Choosing N-representability conditions beyond P, Q and G: 10 electrons in 7 orbitals of the anion C=[C-]O with its C2–O bond stretched to 2.95 Å

The anion C₂H₃O⁻ (SMILES C=[C-]O, with its heavy atoms numbered from the left), with its C2–O bond stretched from 1.44 to 2.95 Å. It lies in the xy plane. Bond lengths in Å: C1–C2 1.34. We keep 10 electrons in 7 atom-centred combinations of RHF/def2-SVP orbitals, and freeze the other 14. They are 1 = s(O), 2 = sp(C2), 3 = pz(C1), 4 = pz(C2), 5 = pz(O), 6 = p(O), 7 = p(C2).

H = Σ h_pq E_pq + ½ Σ (pq|rs)(E_pq E_rs − δ_qr E_ps), where E_pq = a_p†a_q + b_p†b_q, and a and b annihilate up and down electrons. Our bounds are for this finite model, defined by these rounded integrals, with h_pq = h_qp, (pq|rs) = (qp|rs) = (rs|pq) and all others zero. Repulsion integrals under 2 were replaced by their mean field. All energies are in millihartree.
h11 = −4575, h22 = −2808, h33 = −1992, h44 = −2600, h55 = −4008, h66 = −4001, h77 = −2646, h12 = −4, h16 = 64, h17 = 4, h26 = −14, h27 = 149, h34 = −117, h35 = 2, h45 = 7, h67 = 22
(11|11) = 826, (11|22) = 190, (11|33) = 141, (11|44) = 181, (11|55) = 702, (11|66) = 694, (11|77) = 195, (22|22) = 638, (22|33) = 276, (22|44) = 550, (22|55) = 179, (22|66) = 188, (22|77) = 550, (33|33) = 592, (33|44) = 333, (33|55) = 140, (33|66) = 146, (33|77) = 326, (44|44) = 617, (44|55) = 173, (44|66) = 182, (44|77) = 549, (55|55) = 737, (55|66) = 657, (55|77) = 186, (66|66) = 719, (66|77) = 198, (77|77) = 609
(15|15) = 120, (16|16) = 118, (23|23) = 3, (24|24) = 84, (27|27) = 86, (34|34) = 7, (37|37) = 2, (47|47) = 31, (56|56) = 36, (67|67) = 2
(11|16) = 3, (11|17) = 2, (11|26) = 6, (11|27) = −26, (11|45) = −2, (11|67) = −7, (22|12) = −4, (22|16) = −20, (22|17) = 7, (22|26) = 2, (22|27) = 4, (22|34) = −20, (22|45) = −2, (22|67) = −11, (33|16) = −12, (33|17) = 3, (33|27) = 5, (33|34) = −12, (33|67) = −4, (44|12) = −3, (44|16) = −19, (44|17) = 8, (44|27) = −4, (44|34) = −12, (44|45) = −3, (44|67) = −12, (55|16) = 2, (55|26) = 6, (55|27) = −24, (55|45) = −2, (55|67) = −6, (66|26) = 6, (66|27) = −27, (66|45) = −2, (66|67) = −7, (77|12) = −3, (77|16) = −23, (77|17) = 8, (77|27) = −14, (77|34) = −13, (77|45) = −2, (77|67) = −12
(15|24) = 3, (16|17) = −2, (16|27) = 6, (16|67) = −4, (23|24) = −10, (24|47) = −4, (26|27) = −2, (27|67) = −2

How cheaply can we bound the energy E of the lowest singlet to within 0.7? The variational 2-RDM (two-electron reduced density matrix) lower bound, or bootstrap, is a semidefinite program. Its unknowns are the one- and two-body moments (expectation values), and it minimizes ⟨H⟩ under conditions that the true state meets. The moments that it finds, the minimizer, need not be those of any state. They can be taken real, and averaged over spin rotations and the changes of orbitals' signs that leave H unchanged. We start with the sum rules ⟨N⟩ = 10, ⟨E_pq N⟩ = 10⟨E_pq⟩ and ⟨S²⟩ = 0, and with ⟨O†O⟩ ≥ 0 for every O that removes two electrons (the P condition), adds two (Q) or moves one (G). At each step we try further conditions, going on to larger ones, up to a limit, if none gains much. We shortlist them by their results, and from that list keep the cheapest that meets the target, or else the cheapest that gains at least half as much as the best.

For orbital 1, say, α1 = a1†a1, β1 = b1†b1, α1′ = 1 − α1, n1 = E11, m1 = 2 − n1, q1 = n1 − 1, S1 is its spin, and z1 and s1 project on zero and single occupation. A configuration lists the number of electrons in each orbital. The upper bound comes from a truncated configuration-interaction (CI) trial state, here multireference CISD (up to two electrons moved from 2211220, 2220220 or 2202220), at −18988.51. Its main configurations, with their weights rounded down, are 2211220 58.9%, 2220220 19.6%, 2202220 8.8%, 2211211 5.8%, 2220211 3.0%, 2011222 1.3%. We build several such states with the help of full CI, which is affordable here, and pick one with a small error. Full CI also guides the search, by showing how much is left to gain. Numbers are computed in floating point unless they are called proved. Proved bounds are rounded outwards. Unproved energies and gains can be off by 1 in their last digit, as we round them so that they add up. Working uses the printed numbers, an expectation value given without working uses the unrounded moments, and a 0 may be a small number rounded.

Step 1. P, Q and G give −18990.80, which leaves a gap of 2.29. We show a few of the moments, rounded, in units of 10⁻⁴. We mostly pick ones that differ a lot from the trial state's, or that a test below depends on.
moment | meaning | trial state | minimizer
n7 | electrons in p(C2) | 1420 | 1598
z2 | sp(C2) empty | 215 | 242
m2q3 | holes in sp(C2) times excess electrons in pz(C1) | 83 | −33
S2·S3 | spin correlation of sp(C2) and pz(C1) | −1 | −10
S6·S7 | spin correlation of p(O) and p(C2) | −718 | −796
E42² | a pair from sp(C2) to pz(C2) | −424 | −630
E32E42 | electrons from sp(C2) to pz(C1) and from sp(C2) to pz(C2) | 550 | 831
Against the trial state, the minimizer changes the terms of H that move no electrons by +1.05. Among the others, it saves most on moving a pair from sp(C2) to pz(C2) (−1.74), then an electron from p(O) to p(C2) (−1.16), then two electrons from sp(C2) to pz(C1) and pz(C2) (−0.56).

To find the numbered tests, we scan thousands of simple inequalities at the minimizer, and pick a few that it breaks, favouring short ones with a large estimated gain.

Erdahl's T2 condition is ⟨O†O + OO†⟩ ≥ 0 for any sum O of products of a creator followed by two annihilators. The three-body terms cancel.
(1) This tests the amplitude for moving two electrons from sp(C2) to pz(C1) and pz(C2) with the T2 operators u = a2†a3a4 and v = b4†b2a4, writing (u,v) for ⟨u†v + vu†⟩.
(u,u) = ⟨α2′α3α4 + α2α3′α4′⟩ = ⟨1 − α2′ − α3 − α4 + α2′α3 + α2′α4 + α3α4⟩ = 10000 − 244 − 5703 − 4316 + 117 + 141 + 20 = 15
(v,v) = ⟨β2α4β4′ + β2′α4′β4⟩ = ⟨α4 − β2′α4 + β2′β4 − α4β4⟩ = 4316 − 144 + 141 − 987 = 3326
(u,v) = ⟨a3†b4†b2a2⟩ = 416
For O = 10u − v, (O,O) = 100(15) + 3326 − 20(416) = −3494, which is impossible. The trial state gives 467.

(2) X = β2′ + α3 − α2′ takes integer values, so X(X − 1) ≥ 0.
⟨½X(X − 1)⟩ = ⟨α2′ − α2′β2′ − α2′α3 + β2′α3⟩ = 244 − 242 − 117 + 110 = −5, which is impossible. The trial state gives 1.4. Mixing in 5/6.4 ≈ 78% of the trial state would repair it, so alone it can close at most that much of the gap.

T1 is like T2, but for products of three annihilators. Braces limit O to some orbitals. Three sets in braces give the orbitals for each of O's three factors. Doublet or quartet limits O to that spin. We can ask that a few orbitals have a positive reduced density matrix, with only the electron numbers and spins that the other orbitals can complete. Its higher moments are new unknowns, shared with any other condition on those orbitals.
A condition's cost is its number of Lagrange multipliers: one for an equation or inequality, and r(r + 1)/2 for each spin block with r rows, which makes 3724 for P, Q and G. Its least eigenvalue is that of its matrix at the current minimizer, in the moments' units, with a row for each distinct product of operators. Its gain is the rise in the bound when we add it and solve again. A density matrix has a row for each allowed state. Higher moments are chosen to make the least eigenvalue as large as possible, even where kept conditions share them.
To search for good orbitals for a type of condition, we estimate the gains of many choices, solve with up to three of the most promising, and list the best. Other candidates may just take the orbitals of a numbered test. In all we solve with 13 conditions, and list 9.
condition | cost | least eigenvalue | gain
(2) alone | 1 | – | 0.04
(1) with any coefficients | 3 | −37 | 0.51
density matrix of {2,3} | 15 | −1.2 | 0.04
quartet T2 on {2,4}†{2,4}{3,4} | 21 | −44 | 0.64
T2 on {2,4}†{4}{2,3} | 46 | −41 | 0.61
density matrix of {2,3,4} | 91 | −7.8 | 1.02
T1 on {3,7}{2,3,4}{2,4,7} | 181 | −47 | 0.91
T1 on {2,3,4,7} | 220 | −61 | 1.04
density matrices of all pairs | 315 | −2.1 | 0.07
We keep quartet T2 on {2,4}†{2,4}{3,4}, and the gap falls to 1.65.

Step 2.
moment | meaning | trial state | minimizer
z2 | sp(C2) empty | 215 | 236
m2q4 | holes in sp(C2) times excess electrons in pz(C2) | 12 | 126
S3·S7 | spin correlation of pz(C1) and p(C2) | −27 | −74
E42² | a pair from sp(C2) to pz(C2) | −424 | −589
E43m3 | an electron from pz(C1) to pz(C2), times holes in pz(C1) | 3607 | 3550

(3) W = S2·S6 − S2·S4 vanishes unless sp(C2) has an unpaired electron. If only orbital 6 has one too, W ≥ −¾, and if only 4 has, W ≥ −¼. If both have, W is 0 in the quartet and ±½√3 in the doublets. So, rounding down, W ≥ −⅞ s2.
⟨⅞ s2 + S2·S6 − S2·S4⟩ = ⅞(3) + (−5) − 1 ≈ −3.4, which is impossible. The trial state gives 1.9.

(4) This tests the amplitude for moving two electrons from sp(C2) to pz(C1) and pz(C2) with the T1 operators u = a3b3a4, v = a3a4b4 and w = a2b2a3.
(u,u) = ⟨α3β3α4 + α3′β3′α4′⟩ = ⟨1 − α3 − β3 − α4 + α3β3 + α3α4 + β3α4⟩ = 20
(v,v) = ⟨α3α4β4 + α3′α4′β4′⟩ = ⟨1 − α3 − α4 − β4 + α3α4 + α3β4 + α4β4⟩ = 43
(w,w) = ⟨α2β2α3 + α2′β2′α3′⟩ = ⟨α3 + α2′β2′ − α2′α3 − β2′α3⟩ = 5705
(u,v) = ⟨b4†b3 − b4†b3α3 − b4†b3α4⟩ = −3
(u,w) = ⟨−a4†b3†b2a2⟩ = −355
(v,w) = ⟨a4†b4†b2a2⟩ = −295
For O = 11u + 6v + w, (O,O) = 121(20) + 36(43) + 5705 + 132(−3) + 22(−355) + 12(−295) = −2073, which is impossible. The trial state gives 1072.

T2′ extends T2 by letting each of its two squares add its own single annihilators, on any of the same orbitals, to O.
We solve with 15 conditions, and list 11.
condition | cost | least eigenvalue | gain
(4) with any coefficients | 6 | −13 | 0.18
T2 on {2,7}†{2}{4,6} | 46 | −4.3 | 0.04
T2′ on {2}†{6}{1,2} | 58 | −1.8 | 0.02
density matrix of {2,4,6} | 91 | −0.55 | 0.06
T1 on {2,3,7}{2,3,7}{3,4,7} | 163 | −41 | 0.39
quartet T2 on {3,4,7}†{2,4,7}{3,4,7} | 171 | −17 | 0.09
(4) for every choice of orbitals | 210 | – | 0.17
(3) for every choice of orbitals | 210 | – | 0.02
T1 on {2,3,4,5} | 220 | −21 | 0.29
T1 on {2,3,4,7} | 220 | −67 | 0.42
density matrices of all pairs | 315 | −0.79 | 0.02
We keep T1 on {2,3,7}{2,3,7}{3,4,7}, and the gap falls to 1.26.

Step 3. The unit is now 10⁻⁵.
moment | meaning | trial state | minimizer
z2 | sp(C2) empty | 2155 | 2259
S2·S4 | spin correlation of sp(C2) and pz(C2) | −3 | 19
S3·S7 | spin correlation of pz(C1) and p(C2) | −273 | −509
S6·S7 | spin correlation of p(O) and p(C2) | −7180 | −7738
E76 | an electron from p(O) to p(C2) | 41445 | 42775

(5) The spin of pz(C2) can couple to sp(C2) only while that holds one electron, and S2·S4 is −¾ in a singlet and ¼ in a triplet. So S2·S4 ≤ ¼ s2.
⟨¼ s2 − S2·S4⟩ = ¼(29) − 19 = −11.75, which is impossible. The trial state gives 11.4. So alone it can close at most 11.75/23.15 ≈ 51% of the gap.

(6) X = β1′ + β2′ + β6′ − α2′ takes integer values, so X(X − 1) ≥ 0.
⟨½X(X − 1)⟩ = ⟨α2′ − β1′α2′ + β1′β2′ + β1′β6′ − α2′β2′ − α2′β6′ + β2′β6′⟩ = −8, which is impossible. The trial state gives 6.1. So alone it can close at most 8/14.1 ≈ 57% of the gap.

We solve with 14 conditions, and list 9.
condition | cost | least eigenvalue | gain
(6) alone | 1 | – | 0.00
(5) alone | 1 | – | 0.00
density matrix of {2,4} | 15 | −5.7 | 0.00
T1 on {2,3,4} | 37 | −7.9 | 0.00
density matrix of {2,4,7} | 91 | −7.6 | 0.26
(6) for every choice of orbitals | 105 | – | 0.00
T2 on {2}†{2,3,7}{3,4,6} | 189 | −58 | 0.08
T1 on {2,3,4,7} | 220 | −66 | 0.03
density matrices of all pairs | 315 | −6.6 | 0.01
The last addition has cut the gain of T1 on {2,3,4,7} from 0.42 to 0.03. We keep the density matrix of {2,4,7}, and the gap falls to 1.00.

Step 4. The unit is now 10⁻⁴.
moment | meaning | trial state | minimizer
s4 | pz(C2) singly occupied | 6661 | 6647
S3·S7 | spin correlation of pz(C1) and p(C2) | −27 | −57
S4·S7 | spin correlation of pz(C2) and p(C2) | 25 | 52
E76 | an electron from p(O) to p(C2) | 4144 | 4279
E43m3 | an electron from pz(C1) to pz(C2), times holes in pz(C1) | 3607 | 3578
Against the trial state, the minimizer changes the terms of H that move no electrons by +1.34. Among the others, it saves most on moving an electron from p(O) to p(C2) (−1.11), then a pair from sp(C2) to pz(C2) (−0.87).

(7) This tests the amplitude for moving an electron from pz(C1) to pz(C2) with the T2 operators u = b4†a3a4, v = b3†a3a4 and w = b7†a3a7.
(u,u) = ⟨α3α4β4′ + α3′α4′β4⟩ = ⟨β4 + α3α4 − α3β4 − α4β4⟩ = 4337 + 42 − 3360 − 1013 = 6
(v,v) = ⟨α3β3′α4 + α3′β3α4′⟩ = ⟨β3 − α3β3 + α3α4 − β3α4⟩ = 5704 − 2377 + 42 − 3360 = 9
(w,w) = ⟨α3α7β7′ + α3′α7′β7⟩ = ⟨β7 + α3α7 − α3β7 − α7β7⟩ = 750 + 441 − 479 − 198 = 514
(u,v) = ⟨b4†b3 − b4†b3α3 − b4†b3α4⟩ = 4574 − 2785 − 1796 = −7
(u,w) = ⟨−a4†b7†b4a7⟩ = 35
(v,w) = ⟨−a4†b7†b3a7⟩ = 12
For O = 14u + 10v − w, (O,O) = 196(6) + 100(9) + 514 + 280(−7) − 28(35) − 20(12) = −590, which is impossible. The trial state gives 417. So alone it can close at most 590/1007 ≈ 59% of the gap.

We solve with 20 conditions, and list 9.
condition | cost | least eigenvalue | gain
(7) alone | 1 | – | 0.02
quartet T2 on {3,4,7}†{2,4,7}{3,4,7} | 171 | −3.1 | 0.04
T1 on {2,3,4,7} | 220 | −5.9 | 0.04
T2′ on {2,4,7}†{4}{2,3} | 231 | −1.7 | 0.01
T2 on {2,4,6,7}†{4}{2,3,4} | 246 | −5.7 | 0.03
density matrices of all pairs | 315 | −0.21 | 0.00
quartet T2 on {2,3,4,6,7}†{2,4,7}{3,4,7} | 465 | −6.8 | 0.14
T2 on {2,3,4,7}†{3,4}{4,7} | 484 | −5.9 | 0.05
density matrix of {2,3,4,7} | 507 | −0.76 | 0.35
We keep the density matrix of {2,3,4,7}, and the gap falls to 0.65.

These four additions cost 782, and meet the target. Leaving out each addition in turn would lose 0.00, 0.00, 0.00 and 0.35. So T1 on {2,3,7}{2,3,7}{3,4,7}, the costliest that the target can spare, could now be dropped, which would save 163 and leave a gap of 0.65. For comparison, P, Q and G would leave 0.81 with all of T1 at a cost of 6958, or 0.49 with all of T2′ at a cost of 74781.

For the conditions that we kept, the Lagrange multipliers write H as a constant plus terms with nonnegative expectation values (a sum-of-squares certificate, too long to print). Rounding them and the trial state, checking in exact arithmetic and rounding the result outwards proves −18989.16 ≤ E ≤ −18988.50.
Evaluating the certificate in the trial state shows where the remaining gap is, rounded so as to add up: 0.06 in Q, 0.14 in G, 0.12 in the density matrix of {2,4,7} and 0.33 in the density matrix of {2,3,4,7}. The other conditions have under 0.01 each. Full CI gives −18988.99, so 0.48 of the gap is the trial state's own error.